Delsarte–Yudin bounds for 33 axes on ℝP³ with the soft-core repulsion 1/(1 + (r/0.8)³)

N = 33 undirected axes in ℝ⁴ act as classical particles. Two at an angle θ have the distance r = sin θ. (As unit quaternions they are orientations of a rigid body, and θ is half the rotation angle.) The energy E sums 1/(1 + (r/0.8)³) over all 528 pairs, and E₀ is its minimum. Particles may coincide.

Bounds are rounded outwards (lower ones down, upper ones up). Gaps and the slack on the trial come from the printed bounds, and shares of the slack are rounded so that they add up.

Write 1/(1 + (r/0.8)³) as f(t), with t = cos²θ. The zonal polynomials of ℝP³ are P₁ = (4t − 1)/3, P₂ = (16t² − 12t + 1)/5, P₃ = (64t³ − 80t² + 24t − 1)/7, P₄ = (256t⁴ − 448t³ + 240t² − 40t + 1)/9, P₅ = (1024t⁵ − 2304t⁴ + 1792t³ − 560t² + 60t − 1)/11, … By the addition theorem, each structure factor S_k = 1 + (2/33) Σ_pairs P_k(t) is a sum of squares. For h = Σ c_k P_k,
E = 544.5 c₀ − 16.5 h(1) + Σ_pairs (f − h) + 16.5 Σ_(k≥1) c_k S_k,
so E₀ ≥ 544.5 c₀ − 16.5 h(1) if h ≤ f and c₁, c₂, … ≥ 0. Numerically f = 0.466 + 0.458 P₁ + 0.127 P₂ − 0.00737 P₃ − 0.0227 P₄ − 0.0124 P₅ − 0.00477 P₆ + … The negative P₃ term rules out h = f.

Linear programs find h, and interval arithmetic proves h ≤ f. The dual optimum (uncertified) gives a particle w partners at each contact point t, and its first negative S_k shows the least degree worth trying next.
degree | t (w) with w ≥ 0.01 | f(t) | lower bound | next S_k ≤ −0.002 (k ≤ 20) | seconds
1 | 0.227 (32) | 0.43 | 226.75 | S₂ = −4.7 | 0.05
2 | 0 (8.2), 0.249 (22), 1 (1.8) | 0.339, 0.44, 1 | 234.981 | – | 0.02

The best of 300 descents puts the particles on 14 sites, to within r = 0.02: 6 sites holding 3, 7 sites holding 2 and 1 site holding 1. Between sites t runs from 1×10⁻⁵ to 0.545. Its S_k start 0.0014, 0.019, 4.2, 2.6, 1.8, 2.9. Its verified energy gives 234.981 ≤ E₀ ≤ 235.288. Random positions average 246.30, so the correlation energy (the amount that the upper bound saves) is 11.01. Relative to the correlation energy, the gap is 78% at degree 1 and 2.8% at 2.

A short certificate is exactly
h = 0.4618 + 0.433 P₁ + 0.105 P₂,
with h ≤ f proved on 17 subintervals. It has h(1) = 0.9998 against f(1) = 1, so E₀ ≥ 234.953. Its slack on the trial is 0.335. From unrounded values, the S_k supply 12.6% of that, including S₁ (3.0%) and S₂ (9.6%). The table shares out the rest, assigning the trial's pairs to the nearest local minimum of f − h.
t | P₁, P₂ | f | h | pairs | share of slack
0 | −0.333, 0.2 | 0.3386 | 0.3385 | 188 | 21.0%
0.253 | 0.004, −0.202 | 0.4423 | 0.4423 | 315 | 64.9%
1 | 1, 1 | 1.0000 | 0.9998 | 25 | 1.5%

The same h gives E₀ ≥ 0.2309N² − 0.4999N for every N.
N | lower | trial's sites × occupancy | upper
31 | 206.398 | 3×3 + 11×2 | 206.696
32 | 220.444 | 7×3 + 5×2 + 1×1 | 220.731
33 | 234.953 | 6×3 + 7×2 + 1×1 | 235.288
34 | 249.923 | 6×3 + 8×2 | 250.255
35 | 265.356 | 3×3 + 13×2 | 265.810

Must particles come close? If all pairs have r ≥ r₀, h ≤ f is only needed there, and degree 20 gives E ≥ 235.047 for r₀ = 0.05, E ≥ 235.229 for r₀ = 0.1 and E ≥ 235.692 for r₀ = 0.2. The last exceeds the upper bound, so every ground state has a pair with r < 0.2.